Carrying a lower bound's operators from one geometry to the next: 4 electrons in 4 orbitals of [F···CH₃···SCH₃]⁻ with C1 1.37 Å from F and 3.99 Å from S

The reacting complex [F···CH₃···SCH₃]⁻, with C1 1.37 Å from F and 3.99 Å from S, in a straight line. Bond lengths in Å: C1–H3 1.08. We keep 4 electrons in 4 localized RHF/6-31G orbitals, and freeze the other 40. Filled in the mean field: 1 = σ(C1–H3), 2 = p(S). Empty: 3 = σ*(C1–F), 4 = σ*(C1–H3).

Let a_p and b_p remove an up and a down electron from orbital p, and E_pq = a_p†a_q + b_p†b_q. Then H = Σ h_pq E_pq + ½ Σ (pq|rs) (E_pq E_rs − δ_qr E_ps) is defined by these rounded integrals, with h_pq = h_qp and (pq|rs) = (qp|rs) = (rs|pq). Any others are set to zero. That can drop small repulsion integrals. With that and the rounding, this H is only a model of the active space. Energies are in millihartree.
h11 = −1562, h22 = −814, h33 = −539, h44 = −655, h12 = −3, h13 = 9, h14 = 4, h23 = −4, h24 = −5, h34 = −4
(11|11) = 700, (11|22) = 144, (11|33) = 453, (11|44) = 640, (22|22) = 440, (22|33) = 128, (22|44) = 143, (33|33) = 641, (33|44) = 451, (44|44) = 634
(13|13) = 29, (14|14) = 159, (34|34) = 26
(11|12) = 6, (11|13) = 5, (11|23) = 10, (11|24) = 6, (11|34) = 13, (22|13) = −7, (22|14) = −2, (22|23) = −14, (22|24) = −6, (22|34) = −2, (33|12) = 4, (33|13) = 20, (33|14) = 109, (33|23) = 14, (33|24) = 4, (33|34) = 10, (44|12) = 5, (44|14) = −15, (44|23) = 9, (44|24) = 6, (44|34) = 8
(12|14) = 2, (13|14) = 6, (13|34) = 23, (14|23) = 2, (14|34) = −6

E₀ is the lowest energy of this finite-basis H for 4 electrons with total spin 0. ⟨H⟩ is linear in the moments γ_pq = ⟨E_pq⟩ and Γ(pq|rs) = ⟨E_pq E_rs⟩ − δ_qr γ_ps, the spin-free one- and two-electron reduced density matrices (RDMs). As H is real, we can take the state to be real, with γ_pq = γ_qp and Γ(pq|rs) = Γ(rs|pq) = Γ(qp|sr). Minimizing ⟨H⟩ over all values of the moments that meet a chosen set of necessary conditions is a semidefinite program, and gives a lower bound (the variational 2-RDM method, or bootstrap).

Our operators are the excitations E_pq, the triplet excitations M_pq = √6 b_p†a_q, the singlet pairs S_pq = b_q a_p + b_p a_q, the triplet pairs T_pq = √6 a_q a_p, the hole pairs S† and T†, and c_p = √2 a_p and c†. The square roots only clear fractions. Averaging a state over all directions of its spin leaves γ and Γ unchanged, so we always do so, for trial states too. Then γ and Γ determine the averages of our operators' products. Normal ordering gives
⟨E_pq†E_rs⟩ = δ_pr γ_qs + Γ(qp|rs)
⟨M_pq†M_rs⟩ = 3δ_pr γ_qs − Γ(qp|rs) − 2Γ(qs|rp)
⟨S_pq†S_rs⟩ = Γ(pr|qs) + Γ(ps|qr)
For holes, add 2δ_pq w_rs + 2δ_rs w_pq − δ_ps w_rq − δ_rq w_ps to each Γ(pq|rs), where w = δ − γ.

The N-representability conditions that we impose are:
- Sum rules, two for the number of electrons and one for the total spin: Σ γ_pp = 4, Σ_r Γ(pq|rr) = 3γ_pq and Σ_r Γ(pr|rq) = 0.
- Box bounds: 0 ≤ γ_pp ≤ 2, 0 ≤ Γ(pp|qq) ≤ 4, and any other γ is within ±1 and Γ within ±2.
- ⟨A†A⟩ ≥ 0 for each single operator A above.
- The square O†O has ⟨O†O⟩ ≥ 0 for every real combination O of the operators in a chosen basis, so that their moment matrix ⟨A†B⟩ is positive semidefinite. It has a block for each type of operator, and the constant 1 counts as type E. Complete blocks give the P (S, T), Q (S†, T†) and G (E, M) conditions.

This H is small enough to diagonalize, so we do that first. To make a trial state, we take the main kets of the exact lowest state, and optimize and round their amplitudes. This trial state, which we don't normalize, gives an upper bound. In its kets, pq creates the singlet pair a_p†b_q† + a_q†b_p†, and pp creates a_p†b_p†.
ψ = 100|11 22⟩ − 9|22 44⟩ − |22 33⟩
Its energy is U ≈ −3050.714, and its correlation energy, counted from its first ket, is 14.7. The orbitals hold 1.98, 2.00, 0.00 and 0.02 electrons. By the gap we mean U minus the lower bound, and by a gain or loss a rise or fall of the lower bound. We also solve with complete blocks beforehand, and use that bound and E₀ to judge our progress and decide when to stop.

We start with these operators in the basis:
Complete blocks: T†
The bound is then −4678.

At each step we look for single operators or small groups that would rule out the current minimizer, and shortlist them, mainly by cheap estimates that use ψ. We try each candidate by solving again, and keep the one that raises the bound most per operator. Those that we show or work through are picked afterwards: the winner, and a sample that favours large gains and violations. Choices are made before rounding, and ties or very near ties are broken arbitrarily. Gains, losses and computed bounds follow from the rounded gaps, so a very small gain or loss shows as zero. Moments, matrix entries, weights and other diagnostics are each rounded from unrounded values, so they can disagree in the last digits, or show as zero when small. Numbers are computed in floating point unless they are called proved. Proved bounds are rounded outwards, and the windows between them come from the printed numbers, as do percentages. By the minimizer we mean the optimal moments, taken near their analytic centre if they aren't unique.

The dual solution is a certificate: it writes ⟨H⟩ as the bound plus nonnegative terms, such as weighted squares. A term's slack is its value in ψ, so the slacks add up to the gap and show where the bound, or ψ, falls short. In a tight certificate, an operator's square can therefore have a large weight only if the operator nearly annihilates ψ. A certificate's split into squares isn't unique, so squares that we quote in different places can come from different splits.

Step 1. The gap is 1627. We try 22 candidates, and show 8.
Terms with most slack, taking at most one from each block: 170(2 + Γ(14|33)) has 340; 159(2 + Γ(14|14)) has 290; 95(2 + Γ(13|34)) has 190.
(a) The minimizer has Γ(14|33) = −2 (0.00 in ψ; coefficient 218 in ⟨H⟩) and Γ(13|34) = −2 (0.00 in ψ; coefficient 46 in ⟨H⟩). For A = M13 and B = M43,
⟨A†A⟩ = 3γ33 − 2Γ(11|33) − Γ(13|31) = 0
⟨A†B⟩ = −Γ(13|34) − 2Γ(14|33) = 6, ⟨B†B⟩ = 3γ33 − 2Γ(33|44) − Γ(34|43) = 0.01
So O = A − B has ⟨O†O⟩ = −12, against less than 0.1 in ψ.
Adding M13 and M43 would constrain Γ(14|33) and Γ(13|34), whose box-bound terms have slack 340 + 190 = 530. They gain 536.
(b) The minimizer has Γ(14|14) = −2 (−0.18 in ψ; coefficient 159 in ⟨H⟩), γ11 = 2, γ44 = 0 and Γ(14|41) = 0. For O = E14 + 0.6 E41,
⟨O†O⟩ = [γ44 + Γ(14|41)] + 0.36[γ11 + Γ(14|41)] + 1.2Γ(14|14) = 0.00 + 0.72 − 2.40 = −1.68, against 0.52 in ψ.
Adding E14 and E41 would constrain Γ(14|14), whose box-bound term has slack 290. They gain 293.
(c) The minimizer has Γ(14|44) = 2 (0.00 in ψ; coefficient −30 in ⟨H⟩) and Γ(34|44) = 2 (0.00 in ψ; coefficient 16 in ⟨H⟩). For A = M14, B = M34 and C = M44,
⟨A†A⟩ = 3γ44 − 2Γ(11|44) − Γ(14|41) = 0
⟨A†B⟩ = −2Γ(13|44) − Γ(14|43) = −6, ⟨B†B⟩ = 3γ44 − 2Γ(33|44) − Γ(34|43) = 0
⟨A†C⟩ = −3Γ(14|44) = −6, ⟨B†C⟩ = −3Γ(34|44) = −6, ⟨C†C⟩ = 3γ44 − 3Γ(44|44) = 0
So O = A + B + C has ⟨O†O⟩ = −36, against 0.1 in ψ.
Adding M14, M34 and M44 would constrain Γ(14|44), Γ(14|43), Γ(13|44) and Γ(34|44), whose box-bound terms have slack 57 + 17 + 16 + 4 = 94. They gain 112.
Gains from other candidates: E13, E34 and E43 → 679; M14, M24 and M44 → 72; M21, M24 and M44 → 20; S13 and S34 → 536; S13† and S34† → 495.
We keep M13 and M43. Since M13 takes an electron from the nearly empty σ*(C1–F), it nearly annihilates ψ, and its square averages to only 0.0006 there. The new certificate has M13 in the square of M13 − 0.14 M43, with weight 310, and its cross terms with M13 supply 179 of the coefficient 218 of Γ(14|33) in ⟨H⟩.

In tables, O combines the new operators, and perhaps some already in the basis, so that its square has a negative average at the minimizer.

Steps 2 to 11, showing only what we keep:
step | gap | add | O | ⟨O†O⟩ | in ψ | gain
2 | 1091 | S11, S44 | S44 + 0.6 S11 | −3.4 | 1.0 | 301
3 | 790 | S13, S14, S33 | S13 + S14 + S33 | −24 | <0.1 | 473
4 | 317 | M22, M23 | M22 + M23 + M43 | −37 | <0.1 | 153
5 | 164.3 | M42 | M22 + M42 + M43 | −18 | 6.0 | 55.5
6 | 108.8 | M12 | M12 − M43 | −12 | <0.1 | 43.0
7 | 65.8 | M41 | M12 + M13 − M41 | −18 | 6.0 | 35.8
8 | 30.0 | M44 | M43 + M44 | −12 | <0.1 | 18.0
9 | 11.98 | M24 | M22 + M24 | −2.1 | 0 | 8.04
10 | 3.94 | M14 | M14 + M22 | −0.17 | 0.048 | 2.56
11 | 1.382 | M31 | M13 + M24 − 0.1 M31 | −0.027 | 0.048 | 0.789

With 16 operators added, the gap is 0.593. We stop here, and accept this gap against the 0.094 that complete blocks would leave. We try removing each operator in turn, but drop none.

The sum-of-squares certificate for the conditions that we chose, rounded to rational numbers and verified in exact arithmetic, proves E₀ ≥ −3051.307. These are some of its main squares:
weight | operator | slack
340 | S14 + 0.12 S44 + 0.05 S13 + 0.04 S33 + … | 0.004
218 | M14 + 0.15 M44 − 0.09 M41 + 0.04 M13 + … | 0.03
129 | M13 − 0.36 M43 + 0.04 M22 − 0.03 M31 + … | 0.24
104 | S44 + 0.09 S11 + 0.05 S33 | 0.0004
Since S14 takes an electron from the nearly empty σ*(C1–H3), it nearly annihilates ψ, and its square averages to about 0 there.
To see why M14 and M41 go together, note that M14|22 44⟩ = −M41|11 22⟩. These kets have amplitudes −9 and 100 in ψ, so they cancel in M14 − 0.09 M41. Its square averages to 0 in ψ, against 0.048 for M14 alone.
Note that S44|22 44⟩ = S11|11 22⟩. These kets have amplitudes −9 and 100 in ψ, so they cancel in S44 + 0.09 S11. Its square averages to 0 in ψ, against 0.032 for S44 alone.

With the trial state, we have proved −3051.307 ≤ E₀ ≤ −3050.713, a window of 0.594, or 4.0% of ψ's correlation energy. Our earlier diagonalization gave E₀ ≈ −3050.808, so the lower bound is off by 0.499 and the upper by 0.095.

The next geometry: 4 electrons in 4 orbitals of [F···CH₃···SCH₃]⁻ with C1 1.56 Å from F and 2.50 Å from S. We number each geometry's orbitals to match the last as well as we can, by their names, integrals and mean-field density, and carry each operator over by those numbers. H now has these integrals:
h11 = −1690, h22 = −1007, h33 = −794, h44 = −770, h12 = 41, h13 = 31, h14 = −26, h23 = −49, h24 = 10, h34 = 35
(11|11) = 706, (11|22) = 225, (11|33) = 461, (11|44) = 645, (22|22) = 443, (22|33) = 228, (22|44) = 217, (33|33) = 579, (33|44) = 450, (44|44) = 640
(12|12) = 3, (13|13) = 32, (14|14) = 160, (23|23) = 26, (34|34) = 26
(11|12) = 2, (11|13) = 2, (11|14) = 3, (11|23) = 52, (11|24) = −8, (11|34) = 6, (22|12) = −4, (22|13) = −17, (22|14) = 12, (22|23) = −47, (22|24) = 2, (22|34) = −11, (33|13) = 12, (33|14) = 108, (33|23) = 65, (33|24) = −3, (33|34) = 12, (44|12) = 2, (44|14) = −20, (44|23) = 50, (44|24) = −8, (44|34) = 4
(12|13) = 8, (12|14) = −3, (12|34) = 6, (13|23) = 2, (13|24) = 4, (13|34) = 26, (14|23) = 18, (14|24) = 3, (14|34) = −2, (23|24) = −2, (23|34) = 2, (24|34) = 5

As before, we first diagonalize H, solve with complete blocks, and make a trial state:
ψ = 500|11 22⟩ − 45|22 44⟩ − 9|11 33⟩ − 9|22 33⟩ − 6|14 23⟩ + 4|11 23⟩ + 2|12 44⟩ − 2|13 24⟩
Its energy is U ≈ −3367.223, and its correlation energy, counted from its first ket, is 16.2. The orbitals hold 1.98, 2.00, 0.00 and 0.02 electrons.

With the same 22 operators, the bound is −3442.3 and the gap is 75.1. This is what removing some of them would lose, for the last H and for this one:
operator | loss before | loss now
M22 | 137.2 | 473
M42 | 0.145 | 9.2
S33 | 58.0 | 63.5
S44 | 52.2 | 52.7
T13† | 8.03 | 10.9
T14† | 25.04 | 82.4

Step 1. The gap is 75.1. We try 22 candidates, and show 9.
Terms with most slack: 26(2 + Γ(23|23)) has 51.
(a) The minimizer has Γ(23|43) = −2 (0.00 in ψ; coefficient 4 in ⟨H⟩), γ22 = 1.98, γ33 = 0.02, γ44 = 0.03, Γ(22|44) = 0.02, Γ(24|42) = −0.01 and Γ(33|33) = 0.01. For O = S24† + 0.6 S33†,
⟨O†O⟩ = [2 − γ22 − γ44 + Γ(22|44) + Γ(24|42)] + 0.36[4 − 4γ33 + 2Γ(33|33)] + 2.4Γ(23|43) = 0.00 + 1.42 − 4.80 = −3.38, against 1.4 in ψ.
Adding S24† and S33† would constrain Γ(23|43), whose box-bound term has slack 8. They gain 7.6.
(b) The minimizer has Γ(23|23) = −2 (−0.04 in ψ; coefficient 26 in ⟨H⟩) and Γ(22|22) = 1.96. For O = S33 + 0.6 S22,
⟨O†O⟩ = 2Γ(33|33) + 0.72Γ(22|22) + 2.4Γ(23|23) = 0.02 + 1.41 − 4.80 = −3.37, against 1.4 in ψ.
Adding S22 would constrain Γ(23|23) and Γ(12|12), whose box-bound terms have slack 51 + 6 = 57. It gains 53.8.
(c) The minimizer has Γ(22|33) = 0.01, Γ(23|32) = 0.01, Γ(33|44) = 0.02 and Γ(34|43) = −0.01. For O = M43 − 0.6 M32,
⟨O†O⟩ = [3γ33 − 2Γ(33|44) − Γ(34|43)] + 0.36[3γ22 − 2Γ(22|33) − Γ(23|32)] + 3.6Γ(23|43) = 0.03 + 2.13 − 7.20 = −5.04, against 2.2 in ψ.
Adding M32 would constrain Γ(23|23) and Γ(23|43), whose box-bound terms have slack 51 + 8 = 59. It gains 56.6.
Gains from other candidates: E12 and E21 → 5.9; E23 and E32 → 44.6; E32 and E43 → 7.5; M21 → 9.1; S24 → 8.1; S22† and S33† → 50.3.
We keep M32, which moves an electron from p(S) to σ*(C1–F) and flips its spin. The new certificate has M32 in the square of M23 − 0.39 M44 + 0.32 M22 − 0.05 M32 + …, with weight 81, and its cross terms with M32 supply all of the coefficient 26 of Γ(23|23) in ⟨H⟩.

Step 2. The gap is 18.50. We try 22 candidates, and show 4.
Slack in each block or other part of the certificate, leaving out any that rounds to zero: box bounds 6.0, single operators 0.2, M 9.3, S 1.0, T† 2.0.
Terms with most slack: 3.0(2 + Γ(12|12)) has 6.0; the square of M12 + 0.38 M24 − 0.36 M43 + 0.35 M13 + … with weight 57 has 5.4.
(a) The minimizer has Γ(12|12) = −2 (0.00 in ψ; coefficient 3 in ⟨H⟩). For A = M12 and B = M21,
⟨A†A⟩ = 3γ22 − 2Γ(11|22) − Γ(12|21) = 0.01
⟨A†B⟩ = −3Γ(12|12) = 6, ⟨B†B⟩ = 3γ11 − 2Γ(11|22) − Γ(12|21) = 0
So O = A − B has ⟨O†O⟩ = −12, against 0.1 in ψ.
Adding M21 gains 10.25.
(b) The minimizer has Γ(12|12) = −2 (0.00 in ψ; coefficient 3 in ⟨H⟩), γ11 = 1.97, γ22 = 1.97, Γ(11|11) = 1.96 and Γ(22|22) = 1.95. For O = S11† + S22†,
⟨O†O⟩ = [4 − 4γ11 + 2Γ(11|11)] + [4 − 4γ22 + 2Γ(22|22)] + 4Γ(12|12) = 0.04 + 0.02 − 8.00 = −7.94, against 0.04 in ψ.
Adding S11† and S22† gains 5.99.
Gains from other candidates: E12 and E21 → 5.91; S22 → 5.58.
We keep M21, which moves an electron from σ(C1–H3) to p(S) and flips its spin.

If a square averages to −v at the minimizer, forcing it up to zero should raise the bound by about kv²/2, where k is its stiffness. A new operator often gains more than that, since it allows other squares too. One extra solve gives the stiffness of every square: 1/k = gᵀ(∇²Φ)⁻¹g, where g is the gradient of that average with respect to the independent moments, and Φ = −μ Σ log det is the interior-point solver's barrier, summed over the blocks and scalar inequalities, at the central path's point with μ = gap/200. These estimates can be a poor guide, so we leave them out at steps where box bounds account for much of the gap, and out of a step's table, or its set of worked examples, if that has an estimate far above the gap.

Step 3. The gap is 8.25. We try 22 candidates, and show 8.
Terms with most slack: the square of M24 + 0.88 M13 − 0.69 M21 + 0.29 M23 + … with weight 37 has 2.8; the square of T12† + 0.41 T23† − 0.08 T34† − 0.07 T14† + … with weight 24 has 0.7.
(a) The minimizer has Γ(14|23) = −0.28 (−0.04 in ψ; coefficient 36 in ⟨H⟩), γ11 = 1.98, γ22 = 1.97, γ44 = 0.023, Γ(14|14) = −0.21, Γ(14|32) = −0.01, Γ(14|41) = −0.001 and Γ(23|32) = 0.01. For O = E14 + 0.1 E32 + 0.1 E41,
⟨O†O⟩ = [γ44 + Γ(14|41)] + 0.01[γ22 + Γ(23|32)] + 0.01[γ11 + Γ(14|41)] + 0.2Γ(14|23) + 0.2Γ(14|14) + 0.02Γ(14|32) = 0.022 + 0.020 + 0.020 − 0.056 − 0.042 + 0.000 = −0.036, against 0.013 in ψ.
Adding E14, E32 and E41 would give the enlarged matrix the lowest eigenvalue −0.040, whose eigenvector's square has stiffness 2500, which suggests a gain of 2.0. They gain 4.30.
(b) The minimizer has Γ(23|33) = −0.012 (0.000 in ψ; coefficient 130 in ⟨H⟩) and Γ(33|33) = 0.019 (0.001 in ψ). For A = M33 and B = M23,
⟨A†A⟩ = 3γ33 − 3Γ(33|33) = 0.015
⟨A†B⟩ = −3Γ(23|33) = 0.036, ⟨B†B⟩ = 3γ33 − 2Γ(22|33) − Γ(23|32) = 0.034
So O = A − 0.8B has ⟨O†O⟩ = −0.021, against 0.0016 in ψ.
Adding M33 would give eigenvalue −0.024 and stiffness 1100, so we expect 0.32. It gains 0.84.
(c) The minimizer has Γ(23|43) = −0.025 (0.000 in ψ; coefficient 4 in ⟨H⟩), γ33 = 0.024, Γ(22|33) = 0.013, Γ(23|32) = 0.012, Γ(33|44) = 0.022 and Γ(34|43) = −0.015. For O = M23 − M34,
⟨O†O⟩ = [3γ33 − 2Γ(22|33) − Γ(23|32)] + [3γ44 − 2Γ(33|44) − Γ(34|43)] + 6Γ(23|43) = 0.034 + 0.040 − 0.150 = −0.076, against 0.051 in ψ.
Adding M34 would give eigenvalue −0.059 and stiffness 19, so we expect 0.03. It gains 0.63.
Gains from other candidates: M11 → 0.84; S23 → 0.62; S24 → 0.04; S13† and S14† → 0.12; S22†, S23† and S33† → 0.98.
We keep E14, E32 and E41. The new certificate has E32 in the square of E14 + 0.1 E41 + 0.04 E32, with weight 391, and its cross terms with E32 supply 30 of the coefficient 36 of Γ(14|23) in ⟨H⟩.

Steps 4 to 7, showing only what we keep:
step | gap | add | O | ⟨O†O⟩ | in ψ | gain
4 | 3.95 | M34 | M23 − M34 | −0.23 | 0.051 | 0.71
5 | 3.24 | M11 | M11 + M22 + 0.8 M23 | −0.048 | 0.0018 | 0.70
6 | 2.536 | S22†, S33† | S22† + 0.06 S33† | −0.015 | 0.0071 | 0.892
7 | 1.644 | E23 | E14 + 0.9 E23 + 0.1 E41 | −0.011 | 0.0030 | 0.299

With 10 operators added, the gap is 1.345. We stop here to keep the program small. We try removing each operator in turn, and drop S13, T12† and T34†, which add little. The gap is then 1.389.

The sum-of-squares certificate for the conditions that we chose, rounded to rational numbers and verified in exact arithmetic, proves E₀ ≥ −3368.612. These are some of its main squares:
weight | operator | slack
437 | E14 + 0.09 E41 + 0.06 E23 + 0.03 E32 | 0.07
97 | M14 − 0.2 M44 − 0.16 M22 − 0.11 M11 + … | 0.07
96 | M13 − 0.55 M43 − 0.2 M34 + 0.06 M44 + … | 0.36
67 | S44 − 0.38 S14 + 0.37 S33 + 0.1 S11 | 0.03
Note that E14|22 44⟩ = E41|11 22⟩. These kets have amplitudes −45 and 500 in ψ, so they cancel in E14 + 0.09 E41. Its square averages to 0.00084 in ψ, against 0.017 for E14 alone.

With the trial state, we have proved −3368.612 ≤ E₀ ≤ −3367.223, a window of 1.389, or 8.6% of ψ's correlation energy. Our earlier diagonalization gave E₀ ≈ −3367.302, so the lower bound is off by 1.310 and the upper by 0.079.

The next geometry: one C–H σ bond and one C–S σ bond of [F···CH₃···SCH₃]⁻ with C1 2.02 Å from F and 2.04 Å from S. The orbitals are now 1 = σ(C1–H3), 2 = σ(C1–S), 3 = σ*(C1–S), 4 = σ*(C1–H3). H now has these integrals:
h11 = −1880, h22 = −1530, h33 = −1121, h44 = −961, h12 = −107, h13 = −51, h14 = −102, h23 = −163, h24 = −39, h34 = −45
(11|11) = 702, (11|22) = 337, (11|33) = 443, (11|44) = 643, (22|22) = 510, (22|33) = 420, (22|44) = 325, (33|33) = 504, (33|44) = 429, (44|44) = 640
(12|12) = 13, (13|13) = 31, (14|14) = 159, (23|23) = 102, (24|24) = 9, (34|34) = 25
(11|12) = 2, (11|14) = 3, (11|23) = 105, (11|24) = 24, (11|34) = −6, (22|12) = 22, (22|13) = 26, (22|14) = 53, (22|23) = −28, (22|24) = 2, (22|34) = 20, (33|12) = 11, (33|13) = 4, (33|14) = 102, (33|23) = 81, (33|24) = 4, (33|34) = −2, (44|14) = −22, (44|23) = 101, (44|24) = 23, (44|34) = −8
(12|13) = 18, (12|14) = 10, (12|23) = 3, (12|24) = 7, (12|34) = 14, (13|23) = −4, (13|24) = 12, (13|34) = 25, (14|23) = 40, (14|24) = −7, (23|24) = 9, (23|34) = −7, (24|34) = 11

As before, we first diagonalize H, solve with complete blocks, and make a trial state:
ψ = 500|11 22⟩ − 45|22 44⟩ − 44|11 33⟩ − 12|14 23⟩ − 10|22 33⟩ + 8|11 23⟩ − 6|13 24⟩ − 5|12 33⟩ − 4|12 44⟩ + 4|33 44⟩ − 3|11 34⟩ + 2|14 33⟩
Its energy is U ≈ −4312.964, and its correlation energy, counted from its first ket, is 27. The orbitals hold 1.98, 1.98, 0.02 and 0.02 electrons.

With the same 29 operators, the bound is −4320.80 and the gap is 7.84. This is what removing some of them would lose, for the last H and for this one:
operator | loss before | loss now
E32 | 2.35 | 7.31
M34 | 0.486 | 2.48
S44 | 0.859 | 0.86
T13† | 0.174 | 1.22
T23† | 0.328 | 2.05
T24† | 0.191 | 1.81

Step 1. The gap is 7.84. We try 35 candidates, and show 8.
Slack by part: single operators 0.3, E 0.5, M 4.9, S 0.6, S† 0.2, T† 1.3.
Terms with most slack: the square of M34 − 0.94 M12 + 0.91 M14 − 0.82 M22 + … with weight 16 has 1.6; the square of T23† + 0.86 T13† + 0.84 T24† + 0.83 T14† with weight 29 has 0.8.
(a) The minimizer has Γ(11|11) = 1.960 (1.979 in ψ) and Γ(14|14) = −0.22 (−0.18 in ψ; coefficient 159 in ⟨H⟩). For A = S11† and B = S44†,
⟨A†A⟩ = 4 − 4γ11 + 2Γ(11|11) = 0.030
⟨A†B⟩ = 2Γ(14|14) = −0.43, ⟨B†B⟩ = 4 − 4γ44 + 2Γ(44|44) = 3.94
So O = A + 0.1B has ⟨O†O⟩ = −0.017, against 0.0020 in ψ.
Adding S11† and S44† would give eigenvalue −0.057 and stiffness 960, so we expect 1.6. They gain 2.14, and separately they gain 0.43 and 0.34.
(b) The minimizer has Γ(13|42) = −0.008 (0.000 in ψ; coefficient 24 in ⟨H⟩), Γ(12|43) = −0.008 (−0.001 in ψ; coefficient 28 in ⟨H⟩), Γ(11|44) = 0.000, Γ(14|41) = 0.000, Γ(22|33) = 0.000 and Γ(23|32) = 0.000. For O = S14 + S23,
⟨O†O⟩ = [Γ(11|44) + Γ(14|41)] + [Γ(22|33) + Γ(23|32)] + 2[Γ(12|43) + Γ(13|42)] = 0.000 + 0.000 − 0.032 = −0.032, against 0.0047 in ψ.
Adding S23 would give eigenvalue −0.018 and stiffness 5800, so we expect 0.94. It gains 1.29.
(c) The minimizer has Γ(13|13) = −0.103 (−0.04 in ψ; coefficient 31 in ⟨H⟩), Γ(24|24) = −0.09 (0.00 in ψ; coefficient 9 in ⟨H⟩), Γ(14|14) = −0.216 (−0.18 in ψ; coefficient 159 in ⟨H⟩), Γ(11|11) = 1.96, Γ(12|12) = 0.00, Γ(22|22) = 1.96, Γ(23|23) = −0.21, Γ(33|33) = 0.027, Γ(34|34) = 0.004 and Γ(44|44) = 0.026. For O = S33 + S44 + 0.2 S11 + 0.1 S22,
⟨O†O⟩ = 2Γ(33|33) + 2Γ(44|44) + 0.08Γ(11|11) + 0.02Γ(22|22) + 4Γ(34|34) + 0.8Γ(13|13) + 0.4Γ(23|23) + 0.8Γ(14|14) + 0.4Γ(24|24) + 0.08Γ(12|12) = 0.302 (diagonal) − 0.359 (cross terms) = −0.057, against 0.036 in ψ.
Adding S22 would give eigenvalue −0.034 and stiffness 1300, so we expect 0.75. It gains 0.84.
Gains from other candidates: E22 and E44 → 0.22; S23† → 1.15; S44† → 0.34; T12† → 0.09; T34† → 0.11.
We keep S23, which takes a singlet pair from σ(C1–S) and σ*(C1–S).

Step 2. The gap is 6.55. We try 33 candidates, and show 10.
(a) The minimizer has Γ(24|24) = −0.043 (0.00 in ψ; coefficient 9 in ⟨H⟩), Γ(13|13) = −0.081 (−0.04 in ψ; coefficient 31 in ⟨H⟩), Γ(23|23) = −0.204 (−0.174 in ψ; coefficient 102 in ⟨H⟩), Γ(11|11) = 1.96, Γ(12|12) = 0.00, Γ(14|14) = −0.206, Γ(22|22) = 1.96, Γ(33|33) = 0.027, Γ(34|34) = 0.0007 and Γ(44|44) = 0.025. For O = S33 + S44 + 0.12 S22 + 0.1 S11,
⟨O†O⟩ = 2Γ(33|33) + 2Γ(44|44) + 0.0288Γ(22|22) + 0.02Γ(11|11) + 4Γ(34|34) + 0.48Γ(23|23) + 0.4Γ(13|13) + 0.48Γ(24|24) + 0.4Γ(14|14) + 0.048Γ(12|12) = 0.200 (diagonal) − 0.231 (cross terms) = −0.031, against 0.0072 in ψ.
Adding S22 would give eigenvalue −0.023 and stiffness 1500, so we expect 0.40. It gains 0.73.
(b) The minimizer has Γ(22|23) = 0.07 (0.03 in ψ; coefficient −56 in ⟨H⟩). For A = S23† and B = S22†,
⟨A†A⟩ = 2 − γ22 − γ33 + Γ(22|33) + Γ(23|32) = 0.002
⟨A†B⟩ = −2γ23 + 2Γ(22|23) = 0.025, ⟨B†B⟩ = 4 − 4γ22 + 2Γ(22|22) = 0.042
So O = A − 0.5B has ⟨O†O⟩ = −0.013, against 0.0054 in ψ.
Adding S23† would give eigenvalue −0.013 and stiffness 9700, so we expect 0.82. It gains 0.86.
Gains from other candidates: E11 and E22 → 0.25; E11, E24 and E44 → 0.32; E33 → 0.42; S13 → 0.12; S11† and S44† → 1.58; S12† → 0.06; S44† → 0.07; T34† → 0.12.
We keep S23†, which puts a singlet pair into σ(C1–S) and σ*(C1–S).

Step 3. The gap is 5.69. We try 33 candidates, and show 8.
Slack by part: E 0.2, M 3.0, S 0.5, S† 0.5, T† 1.5.
add | lowest eigenvector of the enlarged matrix | eigenvalue −v | eigenvector's square in ψ | k | kv²/2 | gain
E11, E22 | 0.9 E14 + 0.3 E11 − 0.3 E22 + 0.09 E41 + … | −0.0049 | 0.0060 | 14000 | 0.17 | 0.27
E33 | 0.9 E14 + 0.3 E33 + 0.1 E23 + 0.1 E41 + … | −0.0039 | 0.0019 | 27000 | 0.21 | 0.42
S22 | 0.7 S44 + 0.7 S33 − 0.2 S23 + 0.1 S22 + … | −0.026 | 0.0088 | 740 | 0.25 | 0.35
S11† | 0.8 S22† + 0.6 S11† + 0.2 S23† + 0.1 S33† | −0.020 | 0.014 | 1700 | 0.34 | 0.36
S11†, S44† | 0.7 S11† + 0.6 S22† + 0.1 S33† + 0.09 S44† + … | −0.050 | 0.0066 | 700 | 0.88 | 1.01
S12† | 0.9 S23† − 0.3 S22† + 0.3 S12† + … | −0.0019 | 0.0022 | 32000 | 0.06 | 0.14
S24† | 0.7 S23† − 0.5 S22† + 0.4 S24† − 0.04 S33† | −0.0038 | 0.0032 | 12000 | 0.09 | 0.21
T12† | 0.6 T13† + 0.6 T24† + 0.5 T14† + 0.2 T12† + … | −0.0018 | 0.017 | 7000 | 0.01 | 0.03
We keep S11† and S44†. Note that S11†|22 44⟩ = S44†|11 22⟩. These kets have amplitudes −45 and 500 in ψ, so they cancel in S11† + 0.09 S44†. Its square averages to 0.0016 in ψ, against 0.034 for S11† alone. The new certificate has S44† in the square of S11† + 0.29 S23† + 0.1 S44† + 0.07 S22† + …, with weight 74, and its cross terms with S44† supply 28 of the coefficient 159 of Γ(14|14) in ⟨H⟩.

Step 4. The gap is 4.68. We try 30 candidates, and show 8.
Terms with most slack: the square of T13† + 0.94 T24† + 0.86 T23† + 0.77 T14† with weight 22 has 0.8; the square of M24 + 0.97 M13 − 0.55 M43 − 0.48 M14 + … with weight 27 has 0.7; the square of S23† + 0.29 S11† + 0.08 S22† + 0.04 S33† + … with weight 120 has 0.45.
add | eigenvector | −v | in ψ | k | kv²/2 | gain
1 | 0.8 E23 − 0.6 E14 + 0.05 E32 − 0.05 + … | −0.0011 | 0.0013 | 25000 | 0.02 | 0.01
E21, E31, E34 | 0.7 E34 + 0.7 E21 + 0.2 E14 − 0.1 E23 + … | −0.011 | 0.0071 | 13000 | 0.79 | 0.63
E33 | 0.9 E14 + 0.3 E33 + 0.1 E23 + 0.1 E41 + … | −0.0050 | 0.0026 | 24000 | 0.30 | 0.54
S22 | 0.7 S33 + 0.7 S44 − 0.2 S23 + 0.08 S22 + … | −0.010 | 0.0026 | 3800 | 0.19 | 0.18
S14† | 0.7 S14† + 0.7 S22† − 0.3 S11† + 0.06 S33† + … | −0.0069 | 0.0021 | 3600 | 0.09 | 0.14
S24† | 0.6 S22† − 0.6 S23† − 0.4 S11† − 0.3 S24† + … | −0.0022 | 0.0021 | 23000 | 0.06 | 0.12
T12† | 0.6 T14† + 0.6 T24† + 0.4 T13† + 0.3 T12† + … | −0.0028 | 0.012 | 14000 | 0.05 | 0.10
T34† | 0.6 T23† + 0.6 T13† + 0.5 T24† + 0.03 T34† + … | −0.0048 | 0.015 | 8800 | 0.10 | 0.21
We keep E33, which counts the electrons in σ*(C1–S).

Steps 5 to 8, showing only what we keep:
step | gap | add | O | ⟨O†O⟩ | in ψ | gain
5 | 4.14 | S12 | S44 + 0.1 S11 − 0.05 S12 | −0.0039 | 0.0027 | 0.29
6 | 3.85 | E21, E34 | E21 + E34 | −0.020 | 0.013 | 0.68
7 | 3.17 | S34† | S22† + 0.1 S33† + 0.05 S34† | −0.0038 | 0.0036 | 0.27
8 | 2.900 | S22 | S33 + 0.6 S44 + 0.1 S11 + 0.1 S22 | −0.0082 | 0.0052 | 0.204

With 10 operators added, the gap is 2.696. We stop here, and accept this gap against the 1.062 that complete blocks would leave. We try removing each operator in turn, but drop none.

The sum-of-squares certificate for the conditions that we chose, rounded to rational numbers and verified in exact arithmetic, proves E₀ ≥ −4315.661. These are some of its main squares:
weight | operator | slack
399 | E14 + 0.17 E23 + 0.1 E41 + 0.08 E33 + … | 0.23
118 | S22† − 0.55 S23† + 0.08 S33† + 0.03 S34† + … | 0.14
77 | S33 + 0.15 S14 + 0.11 S44 + 0.09 S22 + … | 0.06
34 | M14 + 0.76 M23 − 0.41 M22 + 0.17 M13 + … | 0.15
Note that E14|22 44⟩ = E41|11 22⟩. These kets have amplitudes −45 and 500 in ψ, so they cancel in E14 + 0.09 E41. Its square averages to 0.0028 in ψ, against 0.019 for E14 alone.

With the trial state, we have proved −4315.661 ≤ E₀ ≤ −4312.963, a window of 2.698, or 10% of ψ's correlation energy. Our earlier diagonalization gave E₀ ≈ −4313.056, so the lower bound is off by 2.605 and the upper by 0.093.

The next geometry: one C–H σ bond and one C–S σ bond of [F···CH₃···SCH₃]⁻ with C1 2.53 Å from F and 1.91 Å from S. H now has these integrals:
h11 = −1923, h22 = −1719, h33 = −1186, h44 = −1012, h12 = −127, h13 = −52, h14 = −127, h23 = −207, h24 = −42, h34 = −38
(11|11) = 696, (11|22) = 363, (11|33) = 421, (11|44) = 640, (22|22) = 544, (22|33) = 481, (22|44) = 353, (33|33) = 503, (33|44) = 412, (44|44) = 639
(12|12) = 15, (13|13) = 27, (14|14) = 158, (23|23) = 123, (24|24) = 12, (34|34) = 23
(11|12) = 9, (11|13) = 3, (11|23) = 112, (11|24) = 24, (22|12) = 24, (22|13) = 28, (22|14) = 68, (22|24) = 4, (22|34) = 13, (33|12) = 16, (33|13) = 14, (33|14) = 97, (33|23) = 66, (33|24) = 3, (44|12) = 3, (44|14) = −23, (44|23) = 110, (44|24) = 20, (44|34) = −4
(12|13) = 18, (12|14) = 11, (12|23) = 6, (12|24) = 10, (12|34) = 15, (13|14) = 4, (13|24) = 13, (13|34) = 22, (14|23) = 43, (14|24) = −8, (14|34) = −4, (23|24) = 6, (23|34) = −6, (24|34) = 14

As before, we first diagonalize H, solve with complete blocks, and make a trial state:
ψ = 200|11 22⟩ − 20|11 33⟩ − 18|22 44⟩ − 5|14 23⟩ − 3|13 24⟩ − 3|22 33⟩ + 2|11 23⟩ − 2|12 44⟩ + 2|33 44⟩ − |12 33⟩
Its energy is U ≈ −4651.995, and its correlation energy, counted from its first ket, is 30. The orbitals hold 1.98, 1.98, 0.02 and 0.02 electrons.

With the same 39 operators, the bound is −4655.08 and the gap is 3.08. This is what removing some of them would lose, for the last H and for this one:
operator | loss before | loss now
E34 | 0.86 | 0.96
M13 | 0.61 | 3.43
M23 | 1.84 | 1.28
M41 | 2.65 | 2.76
S22 | 0.204 | 0.32
T14† | 0.40 | 0.48
T23† | 1.06 | 1.25

We add nothing here, and accept this gap against the 1.245 that complete blocks would leave. We try removing each operator in turn, but drop none.

The sum-of-squares certificate for the conditions that we chose, rounded to rational numbers and verified in exact arithmetic, proves E₀ ≥ −4655.08. These are some of its main squares:
weight | operator | slack
365 | E14 + 0.18 E23 + 0.1 E41 + 0.07 E34 + … | 0.25
109 | S22† − 0.54 S23† + 0.1 S33† + 0.04 S11† + … | 0.16
76 | S33 + 0.25 S14 + 0.11 S22 + 0.1 S44 + … | 0.06
46 | M14 + 0.52 M23 − 0.38 M22 + 0.11 M34 + … | 0.16

With the trial state, we have proved −4655.08 ≤ E₀ ≤ −4651.99, a window of 3.09, or 10% of ψ's correlation energy. Our earlier diagonalization gave E₀ ≈ −4652.25, so the lower bound is off by 2.83 and the upper by 0.26.

Here is a summary, with the gap that each H has if we give it the final basis, or complete blocks:
C1–F minus C1–S in Å | gap at first | added | dropped | kept | gap then | with the final basis | with complete blocks
−2.62 | 1627 | 16 | 0 | 22 | 0.593 | 0.097 | 0.094
−0.94 | 75.1 | 10 | 3 | 29 | 1.389 | 0.585 | 0.304
−0.02 | 7.84 | 10 | 0 | 39 | 2.696 | 2.696 | 1.062
0.62 | 3.08 | 0 | 0 | 39 | 3.08 | 3.08 | 1.245